A moment bootstrap for the extended Hubbard model on the star lattice at n = 1

Spin-½ electrons move on an infinite two-dimensional lattice with sites A, B, C, D, E and F in each cell. Each cell's bonds, with the far end's cell offset in brackets, are of two types:
  α (in triangles): A–B, A–C, B–C, D–E, D–F, E–F
  β (between triangles): A–D, E–B(1,0), F–C(0,1)
Each site has three bonds.

  H = Σ_bonds [−t T_ij + V q_i q_j] + Σ_sites (U/2) q_i²,

with T_ij = Σ_σ (c†_iσ c_jσ + h.c.) and q_i = n_i − 1. Here t = 1, V = 0.5 and U = 8. There is n = 1 electron per site, and e is the ground-state energy per site. Which families of operators raise the lower bound on e most?

Bounds on e are rounded outwards (lower ones down, upper ones up). Gaps and percentages come from the rounded bounds.

For any operators O_a, the matrix ⟨O_a† O_b⟩ is positive semidefinite. The expectation values (moments) of a ground state averaged over the symmetries of H obey this. So the least energy of all symmetric moments that do, and that have the given density, is a lower bound, which a sum of squares certifies. Sites are named by position, so B10 is site B of cell (1,0). The equation of motion
  [c↑(A00), H] = 8(n↓(A00) − ½) c↑(A00) − [c↑(B00) + c↑(C00) + c↑(D00)] + 0.5 [q(B00) + q(C00) + q(D00)] c↑(A00)
suggests which O to try.

Positive density matrices on single bonds, kept throughout, give e ≥ −1.7869. At that optimum the amplitudes g = ⟨c†_i↑ c_j↑⟩ around a site have Σg² = 3 × 0.4397² ≈ 0.580, above Pauli's limit ⟨n↑⟩(1 − ⟨n↑⟩) = 0.500 × 0.500 ≈ 0.250. Operators are taken from windows: those of radius 0 to 3, counted in bonds, around the sites A00 B00 hold 2, 5, 10 and 16 sites. Taking as O every c_i and c†_i in the largest window gives −1.2443. That optimum has Σg² = 3 × 0.241² ≈ 0.174. The site is empty, spin up, spin down or doubly occupied with probabilities 0.031, 0.469, 0.469 and 0.031, for which Cauchy–Schwarz allows 0.469(√0.031 + √0.031)² ≈ 0.058, so no state has these moments. Adding b_iσ = (2n_i,−σ − 1)c_iσ gives −0.6513. With windows of radius 0, 1, 2 and 3 this bound is −1.7869, −0.6960, −0.6523 and −0.6513.

Upper bounds come from trial states. Uncorrelated sites, filled at random so as to minimize just the on-site terms, have energy 0. A Hartree–Fock state (local spins up to 0.46, hardly any net spin) gives e ≤ −0.3256. Separate strips holding 17/18 of the bonds, in matrix-product states of bond dimension 120, give e ≤ −0.3935. A gap is the distance from a lower bound to −0.3935, relative to the energy 0.3935 gained over the uncorrelated sites.

Each round now tries every remaining family and keeps the best. One-site operators fill the window of radius 3, and the others that of radius 2, which has 12 bonds. Here a pair i, j is a bond; a triple i, j, k is any three connected sites; l is two bonds from i; S is the spin. Adjoints and all spin components are included. The 4-site ρ is the density matrix of the sites A00 B00 C00 D00. A ground state also has ⟨[H, O]⟩ = 0, which is tried for number-conserving O of low degree whose equation needs no new moments. Trials above a size limit were skipped. Each entry is the rise of the rounded lower bound, in percent of the distance 0.2578 from −0.6513 to the upper bound, and 0 stands for anything under 0.05.
family | new moments at first | round 1 | round 2 | round 3 | round 4
{n_i, n_i², S_i, c†_i c_j} | 219 | 15.7 | 2.7 | 0.3 | 0
{c_i c_i, c_i c_j} | 77 | 0 | 1.7 | 0 | 0
q_i c_j | 160 | 22.9 | 1.4 | 2.5 | 0.7
S_i c_j | 210 | 49.3 | 10.7 | kept | kept
c†_i c_j c_j | 160 | 6.0 | 2.2 | 2.8 | 0.5
S_i b_j | 210 | 46.0 | 7.1 | 9.6 | kept
c†_i c_j c_k | 971 | 11.4 | 1.5 | not tried | not tried
c_i c_j c_k | 127 | 0.1 | 0 | 0 | 0
S_i c_l | 176 | 8.1 | 2.3 | 2.6 | 2.4
S_i S_l | 36 | 0 | 0 | 0 | 0
4-site ρ | 464 | 54.0 | kept | kept | kept
⟨[H, O]⟩ = 0 | 0 | no equations | 0.3 | 0.2 | 0
Once 4-site ρ is in, the gain from {c_i c_i, c_i c_j} grows from 0% to 1.7%. Most of what S_i b_j offered in round 1 is also supplied by 4-site ρ. Most of what S_i c_j offered in round 1 is also supplied by 4-site ρ.

In the ladder each row adds to those above it. The last columns are some uncertified means at one optimum. Sums and limits use their unrounded values.
added | moments | largest matrix | seconds for this solve alone | lower bound | gap | q_i² | T_ij on α | T_ij on β | S_i·S_j on α | S_i·S_j on β | Σg² | its Cauchy–Schwarz limit
bonds only | 18 | 4 | <0.1 | −1.7869 | 354% | 0.262 | 1.759 | 1.759 | −0.554 | −0.554 | 0.580 | 0.193
c_i | 35 | 16 | <0.1 | −1.2443 | 216% | 0.062 | 0.963 | 0.963 | −0.704 | −0.704 | 0.174 | 0.058
b_i | 77 | 32 | <0.1 | −0.6513 | 66% | 0.119 | 0.664 | 0.812 | −0.476 | −0.472 | 0.096 | 0.105
4-site ρ | 541 | 36 | 0.9 | −0.5122 | 30% | 0.122 | 0.541 | 0.855 | −0.188 | −0.445 | 0.082 | 0.107
S_i c_j | 729 | 56 | 1 | −0.4847 | 23% | 0.117 | 0.518 | 0.811 | −0.198 | −0.407 | 0.075 | 0.103
S_i b_j | 1081 | 80 | 2 | −0.4600 | 17% | 0.114 | 0.487 | 0.802 | −0.185 | −0.466 | 0.070 | 0.101
S_i c_l | 1497 | 100 | 5 | −0.4537 | 15% | 0.111 | 0.475 | 0.790 | −0.186 | −0.467 | 0.067 | 0.099
A spin with three neighbours has Σ_j S_i·S_j ≥ −1.25. In the row 'b_i', a site holds a spin with probability 0.881, which allows −1.101, yet the sum is −1.424. The later rows respect this to 0.01.

From the bound −0.4537 after round 4, leaving out S_i c_j costs 0.0268; S_i b_j costs 0.0243; 4-site ρ costs 0.0219; c_i costs 0.0195; b_i costs 0.0129; S_i c_l costs 0.0063.

The gap 0.0602 of the best bound splits among the terms of H by the difference of their uncertified means:
term | coefficient per site | mean in the bound | in the best trial state | part of the gap
q_i² | 4 | 0.1111 | 0.0931 | −0.072
T_ij on α bonds | −1 | 0.4752 | 0.4350 | 0.040
q_i q_j on α bonds | 0.5 | −0.0303 | −0.0252 | 0.003
T_ij on β bonds | −0.5 | 0.7902 | 0.6185 | 0.086
q_i q_j on β bonds | 0.25 | −0.0496 | −0.0365 | 0.003

Result: −0.4537 ≤ e ≤ −0.3935, a gap of 15%. The best mean-field energy found, −0.3256, is too high by 0.0679 to 0.1281.